# Second-order perturbation theory made rigorous with dressed annihilators: one N–O σ bond and two lone pairs of the anion N[O-] with the three bonds at N in one plane

The anion H₂NO⁻ (SMILES N[O-]), with the three bonds at N in one plane. Its heavy atoms lie in the xy plane. Bond lengths in Å: N–O 1.42. We keep 6 electrons in 4 localized RHF/6-31G orbitals, and freeze the other 12. Filled in the mean field: 1 = σ(N–O), 2 = p(O), 3 = pz(O). Empty: 4 = σ*(N–O).

H = Σ h_pq E_pq + ½ Σ (pq|rs) (E_pq E_rs − δ_qr E_ps), where E_pq = a†_p↑ a_q↑ + a†_p↓ a_q↓. It is defined by these rounded integrals, in units of 5 millihartree, with h_pq = h_qp and (pq|rs) = (qp|rs) = (rs|pq). Any others are zero.
h11 = −667, h22 = −642, h33 = −635, h44 = −548, h14 = 114
(11|11) = 146, (11|22) = 107, (11|33) = 106, (11|44) = 137, (22|22) = 153, (22|33) = 135, (22|44) = 123, (33|33) = 147, (33|44) = 121, (44|44) = 145
(12|12) = 5, (13|13) = 6, (14|14) = 39, (23|23) = 7, (24|24) = 6, (34|34) = 6
(11|14) = 6, (22|14) = −33, (33|14) = −32, (44|14) = −11
(12|24) = −5, (13|34) = −5

Proved bounds are rounded outwards, and the gaps between them come from the printed numbers. Means, estimates and other approximate numbers below are rounded one at a time, so a list of them can miss its exact total in the last digit, and one that shows as zero may just be small.

The aim is to bound the lowest energy E of 6 electrons from below. The plan, which follows Hastings, is to square operators that annihilate the ground state to first order in the repulsion. Write E12 for E_pq with p = 1 and q = 2, n1 = E11, T12 = E12 + E21, a1 = a_1↑ and |A|² = A†A.

## Normal order about the mean field

The mean-field determinant Φ = |2220⟩ has the energy −2086, which is worked out below. Let i and j run over its filled orbitals and a and b over its empty ones, and count holes and excited electrons by x1 = 2 − n1, x2 = 2 − n2, x3 = 2 − n3 and x4 = n4. Then
H = −2086 + F + V + V† + W,
where V = ½ Σ (ia|jb) E_ai E_bj excites two electrons:
V = 19.5 E41² + 3 E42² + 3 E43²
W is the rest of the repulsion, written with operators X_pq (p ≤ q) that give zero on Φ: the de-excitations E_ia, the T_ij and T_ab, and δn_p, which is n_p less its value in Φ. It is Σ (pq|rs) X_pq† X_rs, with a factor ½ on each term in which neither X is a de-excitation. That leaves a one-electron operator F. It is the Fock operator, measured from Φ,
106 x1 + 17 x2 + 19 x3 + 163 x4
less the self-repulsion that W gives to a single hole or excited electron, which is ½ Σ_k (ik|kj) or ½ Σ_c (ac|cb), summed over the orbitals on its own side:
F = 27.5 x1 − 65.5 x2 − 61 x3 + 90.5 x4

## A trial state

H is small enough to diagonalize numerically, so we use the ground state and its energy to choose a short trial state, allowing up to seven configurations and 26 determinants in all. For an upper bound, mix these configurations, where |2220⟩ means a†_1↑ a†_1↓ a†_2↑ a†_2↓ a†_3↑ a†_3↓ acting on the vacuum, and so on:
φ1 = |2220⟩
φ2 = |0222⟩
φ3 = |2022⟩
φ4 = |2202⟩
The determinant |2220⟩ has the energy −2·667 − 2·642 − 2·635 + 146 + 153 + 147 + 4·107 + 4·106 + 4·135 − 2·5 − 2·6 − 2·7 = −2086. By the Slater–Condon rules, the lower triangle of ⟨φi|H + 2086|φj⟩ is
φ1: 0
φ2: 39, 359
φ3: 6, 5, 178
φ4: 6, 6, 7, 184
Take ψ = 100 φ1 − 11 φ2 − 3 φ3 − 3 φ4. Then ⟨ψ|H + 2086|ψ⟩ = −45451 and ⟨ψ|ψ⟩ = 10139, so E ≤ −2086 − 45451/10139 ≤ −2090.48.

For comparison, second-order perturbation theory lowers the energy by Σ (ia|jb)(2 (ia|jb) − (ib|ja))/(ε_a + ε_b − ε_i − ε_j). With the diagonal of the Fock matrix as ε, and one term for each set of orbitals, that is 1521/538 + 36/360 + 36/364 ≈ 3.03. It is an estimate, and not a bound in either direction.

## Dropping the rest of the repulsion

W gives zero on Φ, so dropping it costs nothing at first order. But it has to be nonnegative, and the factor ½, or the rounding of the integrals, can spoil that. Here T12² has the coefficient 2.5, |E24|² has 6 and each of their cross terms −5, whose square is more than the product. Add a little of some |X|², and pay for that out of F, using |E_ia|² ≤ x_i + x_a, δn_p² ≤ 2 x_p, and T_pq² ≤ 2 x_p + 2 x_q for two filled or two empty orbitals. Where W has some to spare, it can give to F instead, because an integer q has q² ≥ ±q. We tune these amounts numerically for the best bound, together with the weights of the squares in the next section.

Since the δn add up to zero, δn4 can be eliminated, and an exact Cholesky factorization of the coefficients then shows that
W + 4.6 δn1² + 1.6 T12² + 1.2 T13² + 0.1|E24|² + 0.1|E34|² − 7.4 δn2² − 7.2 δn3² − 5.5 δn4² − 0.5(δn1 + δn4)² ≥ 0.
Use (δn1 + δn4)² ≥ −x1 + x4. The terms after W are at most 15.3 x1 − 4.1 x2 − 4.7 x3 − 5.8 x4, which comes out of F.

## Dressing the annihilators

To first order the ground state is (1 − ½ Σ t_iajb E_ai E_bj) Φ, for some amplitudes t. To that order it is annihilated by a_a + θ_a and by a_i† + θ_i, where
θ_a = Σ t_iajb a_i E_bj (summed over i, j, b) and θ_i = −Σ t_iajb a_a† E_bj (summed over a, j, b).
Square each of these with a weight w_p, and add its partner w_p |θ_p†|², and the same for spin down. The squares contain w_p x_p, which comes out of F. Their cross terms add up to exactly V + V† if
t_iajb = (ia|jb)/(w_i + w_a + w_j + w_b).
What remains is the anticommutator w_p (θ†θ + θθ†), in which the partner has cancelled the terms with six fermion operators. To bound it, expand θ = Σ c_m m, where each m is a different product of three operators that create holes or excited electrons. Each m†m + mm† is at most 1. If m and m′ have no factor in common, m† anticommutes with m′. If they share one or two factors, their cross terms are at most ½ |c c′| or |c c′| times the number of holes and excited electrons in the spin orbitals that they don't share.

The constants add up to the second-order formula with w_a in place of ε_a and −w_i in place of ε_i, so the weights should be as large as F allows. Its coefficients of x, after paying for W, are (12.2, −61.4, −56.3, 96.3). There are as many holes as excited electrons, so a chemical potential can move any amount from one side to the other. Only the sums w_i + w_a matter, and the tightest limit is about w2 + w4 ≤ 34.9. It can be worth exceeding a limit, but then the leftover one-electron operator goes negative, and that is paid for below. To avoid that, some must also be kept back for the cross terms, and a term b T_pq between two filled or two empty orbitals needs the amounts kept back from them to have a product of about b² or more. We alternate between tuning and adjusting what is kept back for the cross terms, and stop after three adjustments. Tuning the weights numerically, together with the changes to W, gives
w1 = 90, w2 = 17, w3 = 22, w4 = 17
The second-order formula then gives 1521/214 + 36/68 + 36/78 ≈ 8.10.
With Σ for the sum over the two spins, and rounding up,
θ1 = −(39/214) a4†E41
90 Σ (θ1†θ1 + θ1θ1†) ≤ 5.98
θ2 = −(6/68) a4†E42
17 Σ (θ2†θ2 + θ2θ2†) ≤ 0.27
θ3 = −(6/78) a4†E43
22 Σ (θ3†θ3 + θ3θ3†) ≤ 0.27
θ4 = (39/214) a1E41 + (6/68) a2E42 + (6/78) a3E43
17 Σ (θ4†θ4 + θ4θ4†) ≤ 1.6 + 0.52 x1 + 0.39 x2 + 0.36 x3

Subtracting all this leaves the one-electron operator
−78.32 x1 − 78.79 x2 − 78.66 x3 + 79.3 x4
It is zero in Φ. Filling the lowest eigenvectors of its matrix, with their eigenvalues bounded in exact arithmetic, shows that it is never below 0. Hence
E ≥ −2086 − 5.98 − 0.27 − 0.27 − 1.6 = −2094.12

The lower bound is at most 3.64 below the upper bound. Evaluating each nonnegative part in ψ shows where that slack lies.

| part | slack |
| --- | --- |
| the squares of the dressed operators | 1.50 |
| their partners | 0.09 |
| the bounds on the anticommutators | 0.05 |
| the dropped W, and the bounds on the terms added to it | 1.97 |
| the leftover one-electron operator | 0.03 |

We also tried keeping part of |E14|² back from W and dressing it too, but that didn't raise the bound, so we stay with the simpler proof. For such a try we roughly estimate each de-excitation's gain, and take up to four, in the order of their orbitals, from those whose estimates are over 8% of the largest.

## Result

So −2094.12 ≤ E ≤ −2090.48 is proved for this Hamiltonian. The window is 3.64 wide (about 18 millihartree), against the 4.48 by which the upper bound lies below the mean-field determinant. Diagonalizing in floating point gives E ≈ −2090.51, which isn't part of the proof.

# The same method for one N–O σ bond and two lone pairs of the anion N[O-] with the three bonds at N each 24° out of plane

The anion H₂NO⁻ (SMILES N[O-]), with the three bonds at N each 24° out of plane. Its heavy atoms lie in the xy plane. Bond lengths in Å: N–O 1.42. We keep 6 electrons in 4 localized RHF/6-31G orbitals, and freeze the other 12. Filled in the mean field: 1 = σ(N–O), 2 = p(O), 3 = pz(O). Empty: 4 = σ*(N–O).

H = Σ h_pq E_pq + ½ Σ (pq|rs) (E_pq E_rs − δ_qr E_ps), where E_pq = a†_p↑ a_q↑ + a†_p↓ a_q↓. It is defined by these rounded integrals, in units of 5 millihartree, with h_pq = h_qp and (pq|rs) = (qp|rs) = (rs|pq). Any others are zero.
h11 = −671, h22 = −643, h33 = −641, h44 = −542, h12 = −1, h14 = 121, h24 = 1
(11|11) = 146, (11|22) = 108, (11|33) = 108, (11|44) = 137, (22|22) = 151, (22|33) = 135, (22|44) = 120, (33|33) = 149, (33|44) = 120, (44|44) = 143
(12|12) = 6, (13|13) = 6, (14|14) = 40, (23|23) = 7, (24|24) = 6, (34|34) = 6
(11|14) = 3, (22|14) = −34, (33|14) = −33, (44|14) = −10
(12|24) = −5, (13|34) = −5

The aim is to bound the lowest energy E of 6 electrons from below.

## Normal order about the mean field

The mean-field determinant Φ = |2220⟩ has the energy −2098, which is worked out below. Let i and j run over its filled orbitals and a and b over its empty ones, and count holes and excited electrons by x1 = 2 − n1, x2 = 2 − n2, x3 = 2 − n3 and x4 = n4. Then
H = −2098 + F + V + V† + W,
where V = ½ Σ (ia|jb) E_ai E_bj excites two electrons:
V = 20 E41² + 3 E42² + 3 E43²
W is the rest of the repulsion, written with operators X_pq (p ≤ q) that give zero on Φ: the de-excitations E_ia, the T_ij and T_ab, and δn_p, which is n_p less its value in Φ. That leaves a one-electron operator F. It is the Fock operator, measured from Φ,
105 x1 + 19 x2 + 19 x3 + 160 x4 − T12 + T24
less the self-repulsion that W gives to a single hole or excited electron, which is ½ Σ_k (ik|kj) or ½ Σ_c (ac|cb), summed over the orbitals on its own side:
F = 26 x1 − 63 x2 − 62 x3 + 88.5 x4 − T12 + T24

## A trial state

H is small enough to diagonalize numerically, so we use the ground state and its energy to choose a short trial state, allowing up to seven configurations and 26 determinants in all. For an upper bound, mix these configurations, where |2220⟩ means a†_1↑ a†_1↓ a†_2↑ a†_2↓ a†_3↑ a†_3↓ acting on the vacuum, and so on:
φ1 = |2220⟩
φ2 = |0222⟩
φ3 = |2202⟩
φ4 = |2022⟩
The determinant |2220⟩ has the energy −2·671 − 2·643 − 2·641 + 146 + 151 + 149 + 4·108 + 4·108 + 4·135 − 2·6 − 2·6 − 2·7 = −2098. By the Slater–Condon rules, the lower triangle of ⟨φi|H + 2098|φj⟩ is
φ1: 0
φ2: 40, 351
φ3: 6, 6, 182
φ4: 6, 6, 7, 184
Take ψ = 100 φ1 − 11 φ2 − 3 φ3 − 3 φ4. Then ⟨ψ|H + 2098|ψ⟩ = −48517 and ⟨ψ|ψ⟩ = 10139, so E ≤ −2098 − 48517/10139 ≤ −2102.78.

For comparison, second-order perturbation theory lowers the energy by Σ (ia|jb)(2 (ia|jb) − (ib|ja))/(ε_a + ε_b − ε_i − ε_j). With the diagonal of the Fock matrix as ε, and one term for each set of orbitals, that is 1600/530 + 36/358 + 36/358 ≈ 3.22.

## Dropping the rest of the repulsion

W gives zero on Φ, so dropping it costs nothing at first order. But it has to be nonnegative, and the factor ½, or the rounding of the integrals, can spoil that. Here T12² has the coefficient 3, |E24|² has 6 and each of their cross terms −5, whose square is more than the product. Add a little of some |X|², and pay for that out of F, using |E_ia|² ≤ x_i + x_a, δn_p² ≤ 2 x_p, and T_pq² ≤ 2 x_p + 2 x_q for two filled or two empty orbitals. Where W has some to spare, it can give to F instead, because an integer q has q² ≥ ±q.

Since the δn add up to zero, δn4 can be eliminated, and an exact Cholesky factorization of the coefficients then shows that
W + 1.5 δn1² + 1.2 T12² + 1.2 T13² − 6.7 δn2² − 7 δn3² − 4.6 δn4² − 0.8(δn1 + δn4)² ≥ 0.
Use (δn1 + δn4)² ≥ −x1 + x4. The terms after W are at most 8.6 x1 − 4.3 x2 − 4.6 x3 − 5.4 x4, which comes out of F.

## Dressing the annihilators

The constants add up to the second-order formula with w_a in place of ε_a and −w_i in place of ε_i, so the weights should be as large as F allows. Its coefficients of x, after paying for W, are (17.4, −58.7, −57.4, 93.9). Only the sums w_i + w_a matter, and the tightest limit is about w2 + w4 ≤ 35.2. It can be worth exceeding a limit, but then the leftover one-electron operator goes negative, and that is paid for below. Tuning the weights numerically, together with the changes to W, gives
w1 = 97, w2 = 12, w3 = 23, w4 = 12
The second-order formula then gives 1600/218 + 36/48 + 36/70 ≈ 8.60.
With Σ for the sum over the two spins, and rounding up,
θ1 = −(40/218) a4†E41
97 Σ (θ1†θ1 + θ1θ1†) ≤ 6.54
θ2 = −(6/48) a4†E42
12 Σ (θ2†θ2 + θ2θ2†) ≤ 0.38
θ3 = −(6/70) a4†E43
23 Σ (θ3†θ3 + θ3θ3†) ≤ 0.34
θ4 = (40/218) a1E41 + (6/48) a2E42 + (6/70) a3E43
12 Σ (θ4†θ4 + θ4θ4†) ≤ 1.36 + 0.47 x1 + 0.41 x2 + 0.32 x3

Subtracting all this leaves the one-electron operator
−80.07 x1 − 71.11 x2 − 80.72 x3 + 81.9 x4 − T12 + T24
It is zero in Φ. Filling the lowest eigenvectors of its matrix, with their eigenvalues bounded in exact arithmetic, shows that it is never below −0.2. Hence
E ≥ −2098 − 6.54 − 0.38 − 0.34 − 1.36 − 0.2 = −2106.82

The lower bound is at most 4.04 below the upper bound.

| part | slack |
| --- | --- |
| the squares of the dressed operators | 1.80 |
| their partners | 0.10 |
| the bounds on the anticommutators | 0.05 |
| the dropped W, and the bounds on the terms added to it | 1.82 |
| the leftover one-electron operator | 0.26 |
| rounding of the total and of the rows above | 0.01 |

We also tried keeping part of |E14|² back from W and dressing it too, but that raised the bound by only about 0.09, so we stay with the simpler proof.

## Result

So −2106.82 ≤ E ≤ −2102.78 is proved for this Hamiltonian. The window is 4.04 wide (about 20 millihartree), against the 4.78 by which the upper bound lies below the mean-field determinant. Diagonalizing in floating point gives E ≈ −2102.83, which isn't part of the proof.

# The same method for one N–O σ bond and two lone pairs of the anion N[O-] with the three bonds at N each 40° out of plane

The anion H₂NO⁻ (SMILES N[O-]), with the three bonds at N each 40° out of plane. Its heavy atoms lie in the xy plane. Bond lengths in Å: N–O 1.42. We keep 6 electrons in 4 localized RHF/6-31G orbitals, and freeze the other 12. Filled in the mean field: 1 = σ(N–O), 2 = p(O), 3 = pz(O). Empty: 4 = σ*(N–O).

H = Σ h_pq E_pq + ½ Σ (pq|rs) (E_pq E_rs − δ_qr E_ps), where E_pq = a†_p↑ a_q↑ + a†_p↓ a_q↓. It is defined by these rounded integrals, in units of 5 millihartree, with h_pq = h_qp and (pq|rs) = (qp|rs) = (rs|pq). Any others are zero.
h11 = −664, h22 = −648, h33 = −648, h44 = −537, h12 = −2, h14 = 127, h24 = −1
(11|11) = 143, (11|22) = 108, (11|33) = 108, (11|44) = 135, (22|22) = 151, (22|33) = 136, (22|44) = 119, (33|33) = 152, (33|44) = 119, (44|44) = 141
(12|12) = 5, (13|13) = 6, (14|14) = 40, (23|23) = 8, (24|24) = 6, (34|34) = 6
(11|14) = 1, (22|14) = −35, (33|14) = −35, (44|14) = −9
(12|24) = −5, (13|34) = −5

The aim is to bound the lowest energy E of 6 electrons from below.

## Normal order about the mean field

The mean-field determinant Φ = |2220⟩ has the energy −2104, which is worked out below. Let i and j run over its filled orbitals and a and b over its empty ones, and count holes and excited electrons by x1 = 2 − n1, x2 = 2 − n2, x3 = 2 − n3 and x4 = n4. Then
H = −2104 + F + V + V† + W,
where V = ½ Σ (ia|jb) E_ai E_bj excites two electrons:
V = 20 E41² + 3 E42² + 3 E43²
W is the rest of the repulsion, written with operators X_pq (p ≤ q) that give zero on Φ: the de-excitations E_ia, the T_ij and T_ab, and δn_p, which is n_p less its value in Φ. That leaves a one-electron operator F. It is the Fock operator, measured from Φ,
100 x1 + 22 x2 + 22 x3 + 157 x4 − 2 T12 − 2 T14 − T24
less the self-repulsion that W gives to a single hole or excited electron, which is ½ Σ_k (ik|kj) or ½ Σ_c (ac|cb), summed over the orbitals on its own side:
F = 23 x1 − 60 x2 − 61 x3 + 86.5 x4 − 2 T12 − 2 T14 − T24

## A trial state

H is small enough to diagonalize numerically, so we use the ground state and its energy to choose a short trial state, allowing up to seven configurations and 26 determinants in all. For an upper bound, mix these configurations, where |2220⟩ means a†_1↑ a†_1↓ a†_2↑ a†_2↓ a†_3↑ a†_3↓ acting on the vacuum, and so on:
φ1 = |2220⟩
φ2 = |0222⟩
φ3 = |2022⟩
φ4 = |2202⟩
The determinant |2220⟩ has the energy −2·664 − 2·648 − 2·648 + 143 + 151 + 152 + 4·108 + 4·108 + 4·136 − 2·5 − 2·6 − 2·8 = −2104. By the Slater–Condon rules, the lower triangle of ⟨φi|H + 2104|φj⟩ is
φ1: 0
φ2: 40, 338
φ3: 6, 5, 186
φ4: 6, 6, 8, 187
Take ψ = 50 φ1 − 6 φ2 − φ3 − φ4. Then ⟨ψ|H + 2104|ψ⟩ = −12511 and ⟨ψ|ψ⟩ = 2538, so E ≤ −2104 − 12511/2538 ≤ −2108.92.

For comparison, second-order perturbation theory lowers the energy by Σ (ia|jb)(2 (ia|jb) − (ib|ja))/(ε_a + ε_b − ε_i − ε_j). With the diagonal of the Fock matrix as ε, and one term for each set of orbitals, that is 1600/514 + 36/358 + 36/358 ≈ 3.31.

## Dropping the rest of the repulsion

W gives zero on Φ, so dropping it costs nothing at first order. But it has to be nonnegative, and the factor ½, or the rounding of the integrals, can spoil that. Here T12² has the coefficient 2.5, |E24|² has 6 and each of their cross terms −5, whose square is more than the product. Add a little of some |X|², and pay for that out of F, using |E_ia|² ≤ x_i + x_a, δn_p² ≤ 2 x_p, and T_pq² ≤ 2 x_p + 2 x_q for two filled or two empty orbitals. Where W has some to spare, it can give to F instead, because an integer q has q² ≥ ±q.

Since the δn add up to zero, δn4 can be eliminated, and an exact Cholesky factorization of the coefficients then shows that
W + 1.7 T12² + 1.2 T13² − 0.4 δn1² − 4.9 δn2² − 4.8 δn3² − 3.9 δn4² ≥ 0.
The terms after W are at most 5.4 x1 − 1.5 x2 − 2.4 x3 − 3.9 x4, which comes out of F.

## Dressing the annihilators

The constants add up to the second-order formula with w_a in place of ε_a and −w_i in place of ε_i, so the weights should be as large as F allows. Its coefficients of x, after paying for W, are (17.6, −58.5, −58.6, 90.4). Only the sums w_i + w_a matter, and the tightest limit is about w3 + w4 ≤ 31.8. It can be worth exceeding a limit, but then the leftover one-electron operator goes negative, and that is paid for below. Tuning the weights numerically, together with the changes to W, gives
w1 = 85, w2 = 13, w3 = 18, w4 = 13
The second-order formula then gives 1600/196 + 36/52 + 36/62 ≈ 9.44.
With Σ for the sum over the two spins, and rounding up,
θ1 = −(40/196) a4†E41
85 Σ (θ1†θ1 + θ1θ1†) ≤ 7.09
θ2 = −(6/52) a4†E42
13 Σ (θ2†θ2 + θ2θ2†) ≤ 0.35
θ3 = −(6/62) a4†E43
18 Σ (θ3†θ3 + θ3θ3†) ≤ 0.34
θ4 = (40/196) a1E41 + (6/52) a2E42 + (6/62) a3E43
13 Σ (θ4†θ4 + θ4θ4†) ≤ 1.68 + 0.57 x1 + 0.46 x2 + 0.41 x3

Subtracting all this leaves the one-electron operator
−67.97 x1 − 71.96 x2 − 77.01 x3 + 77.4 x4 − 2 T12 − 2 T14 − T24
It is zero in Φ. Filling the lowest eigenvectors of its matrix, with their eigenvalues bounded in exact arithmetic, shows that it is never below −0.94. Hence
E ≥ −2104 − 7.09 − 0.35 − 0.34 − 1.68 − 0.94 = −2114.4

The lower bound is at most 5.48 below the upper bound.

| part | slack |
| --- | --- |
| the squares of the dressed operators | 2.19 |
| their partners | 0.12 |
| the bounds on the anticommutators | 0.06 |
| the dropped W, and the bounds on the terms added to it | 1.89 |
| the leftover one-electron operator | 1.21 |
| rounding of the total and of the rows above | 0.01 |

We also tried keeping part of |E14|² back from W and dressing it too, but that raised the bound by only about 0.06, so we stay with the simpler proof.

## Result

So −2114.40 ≤ E ≤ −2108.92 is proved for this Hamiltonian. The window is 5.48 wide (about 27 millihartree), against the 4.92 by which the upper bound lies below the mean-field determinant. Diagonalizing in floating point gives E ≈ −2108.98, which isn't part of the proof.